Masses 1, 4, 4 and 10 with charges 1, 1, 3 and 2 in a 3D trap, at coupling 0.2

In the 3D continuum (ħ = 1), with no exchange symmetry imposed,
H = p₁²/2 + p₂²/8 + p₃²/8 + p₄²/20 + r₁²/2 + r₂²/2 + 3r₃²/2 + r₄² + 0.2/r₁₂ + 0.6/r₁₃ + 0.4/r₁₄ + 0.6/r₂₃ + 0.4/r₂₄ + 1.2/r₃₄.
Bound the lowest energy E.

Final and intermediate bounds are rounded outwards (lower ones down, upper ones up), with their coefficients rounded in the safe direction. Gaps come from the printed bounds.

1. No repulsion. Dropping the positive repulsion leaves independent oscillators, so E ≥ (3/2)(1 + 1/2 + √3/2 + √5/5) ≥ 4.219.

2. Tangents. By convexity in r², g/r ≥ 3g/(2d) − gr²/(2d³):
d = 1.7: 0.2/r₁₂ ≥ 0.1764 − 0.041r₁₂²/2
d = 1.6: 0.6/r₁₃ ≥ 0.5625 − 0.147r₁₃²/2
d = 1.6: 0.4/r₁₄ ≥ 0.375 − 0.098r₁₄²/2
d = 1.3: 0.6/r₂₃ ≥ 0.6923 − 0.274r₂₃²/2
d = 1.3: 0.4/r₂₄ ≥ 0.4615 − 0.183r₂₄²/2
d = 1.2: 1.2/r₃₄ ≥ 1.5 − 0.695r₃₄²/2
The potential is then at least 3.7677 + Σ Kᵢⱼrᵢ·rⱼ/2, with K = [0.714, 0.041, 0.147, 0.098; 0.041, 0.502, 0.274, 0.183; 0.147, 0.274, 1.884, 0.695; 0.098, 0.183, 0.695, 1.024].

3. A sum of squares. For symmetric B and the mass matrix M, Σ ‖(∇ⱼ + (Br)ⱼ)ψ‖²/(2mⱼ) ≥ 0 says that the kinetic energy plus r·BM⁻¹Br/2 is at least (3/2)Σ Bᵢᵢ/mᵢ. B = [0.83, 0.03, 0.09, 0.07; 0.03, 1.36, 0.25, 0.21; 0.09, 0.25, 2.68, 0.7; 0.07, 0.21, 0.7, 2.95] leaves
K − BM⁻¹B = [0.02236, −0.001195, 0.005225, 0.001925; −0.001195, 0.018665, 0.0041, 0.0038; 0.005225, 0.0041, 0.015675, 0.000075; 0.001925, 0.0038, 0.000075, 0.015325],
which is diagonally dominant, hence nonnegative. Dropping it, E ≥ 3.7677 + (3/2)(0.83 + 1.36/4 + 2.68/4 + 2.95/10) ≥ 6.970.

4. A Gaussian trial state. In exp(−r·Cr/20), ⟨pᵢ²⟩ = 0.15Cᵢᵢ, and each Cartesian component has the covariance 5C⁻¹. A component of rᵢⱼ has the variance σ² = 5(C⁻¹ᵢᵢ + C⁻¹ⱼⱼ − 2C⁻¹ᵢⱼ), and ⟨1/rᵢⱼ⟩ = √(2/π)/σ. Take C = [8, 0, 1, 1; 0, 13, 3, 2; 1, 3, 26, 8; 1, 2, 8, 27], whose leading minors are 8, 104, 2619, 63864, with C⁻¹ = [8043, 93, −249, −231; 93, 5067, −519, −225; −249, −519, 2763, −771; −231, −225, −771, 2619]/63864.
Kinetic energy: 0.075(8 + 13/4 + 26/4 + 27/10) ≤ 1.5338
Trap: (15/2)(8043 + 5067 + 3·2763 + 2·2619)/63864 ≤ 3.1282
Repulsion: √(25545.6/π)·(0.2/√12924 + 0.6/√11304 + 0.4/√11124 + 0.6/√8868 + 0.4/√8136 + 1.2/√6924) ≤ 3.2844
So E ≤ 1.5338 + 3.1282 + 3.2844 ≤ 7.947.

Result: 6.970 ≤ E ≤ 7.947. The gap is 26.2% of the trial energy's rise above step 1, 3.728.

Second case. With no exchange symmetry imposed,
H = p₁²/2 + p₂²/8 + p₃²/8 + p₄²/20 + r₁²/2 + r₂²/2 + 3r₃²/2 + r₄² + 0.5/r₁₂ + 1.5/r₁₃ + 1/r₁₄ + 1.5/r₂₃ + 1/r₂₄ + 3/r₃₄.

1. No repulsion. Dropping the positive repulsion leaves independent oscillators, so E ≥ (3/2)(1 + 1/2 + √3/2 + √5/5) ≥ 4.21.

2. Tangents. By convexity in r², g/r ≥ 3g/(2d) − gr²/(2d³):
d = 2: 0.5/r₁₂ ≥ 0.375 − 0.063r₁₂²/2
d = 1.8: 1.5/r₁₃ ≥ 1.25 − 0.258r₁₃²/2
d = 2: 1/r₁₄ ≥ 0.75 − 0.125r₁₄²/2
d = 1.6: 1.5/r₂₃ ≥ 1.406 − 0.367r₂₃²/2
d = 1.6: 1/r₂₄ ≥ 0.937 − 0.245r₂₄²/2
d = 1.5: 3/r₃₄ ≥ 3 − 0.889r₃₄²/2
The potential is then at least 7.718 + Σ Kᵢⱼrᵢ·rⱼ/2, with K = [0.554, 0.063, 0.258, 0.125; 0.063, 0.325, 0.367, 0.245; 0.258, 0.367, 1.486, 0.889; 0.125, 0.245, 0.889, 0.741].

3. A sum of squares. B = [0.73, 0.04, 0.19, 0.07; 0.04, 1.03, 0.4, 0.29; 0.19, 0.4, 2.26, 1.1; 0.07, 0.29, 1.1, 2] leaves
K − BM⁻¹B = [0.011185, 0.00247, 0.00025, 0.00475; 0.00247, 0.009765, −0.0015, −0.000475; 0.00025, −0.0015, 0.012, 0.0052; 0.00475, −0.000475, 0.0052, 0.012575],
which is diagonally dominant, hence nonnegative. Dropping it, E ≥ 7.718 + (3/2)(0.73 + 1.03/4 + 2.26/4 + 2/10) ≥ 10.34.

4. A Gaussian trial state. Take C = [6, 1, 2, 2; 1, 10, 4, 3; 2, 4, 23, 10; 2, 3, 10, 19], whose leading minors are 6, 59, 1237, 17681, with C⁻¹ = [3099, −187, −140, −223; −187, 1934, −254, −152; −140, −254, 1039, −492; −223, −152, −492, 1237]/17681.
Kinetic energy: 0.075(6 + 10/4 + 23/4 + 19/10) ≤ 1.212
Trap: (15/2)(3099 + 1934 + 3·1039 + 2·1237)/17681 ≤ 4.507
Repulsion: √(7072.4/π)·(0.5/√5407 + 1.5/√4418 + 1/√4782 + 1.5/√3481 + 1/√3475 + 3/√3260) ≤ 6.584
So E ≤ 1.212 + 4.507 + 6.584 ≤ 12.31.

Result: 10.34 ≤ E ≤ 12.31. The gap is 24.3% of the trial energy's rise above step 1, 8.1.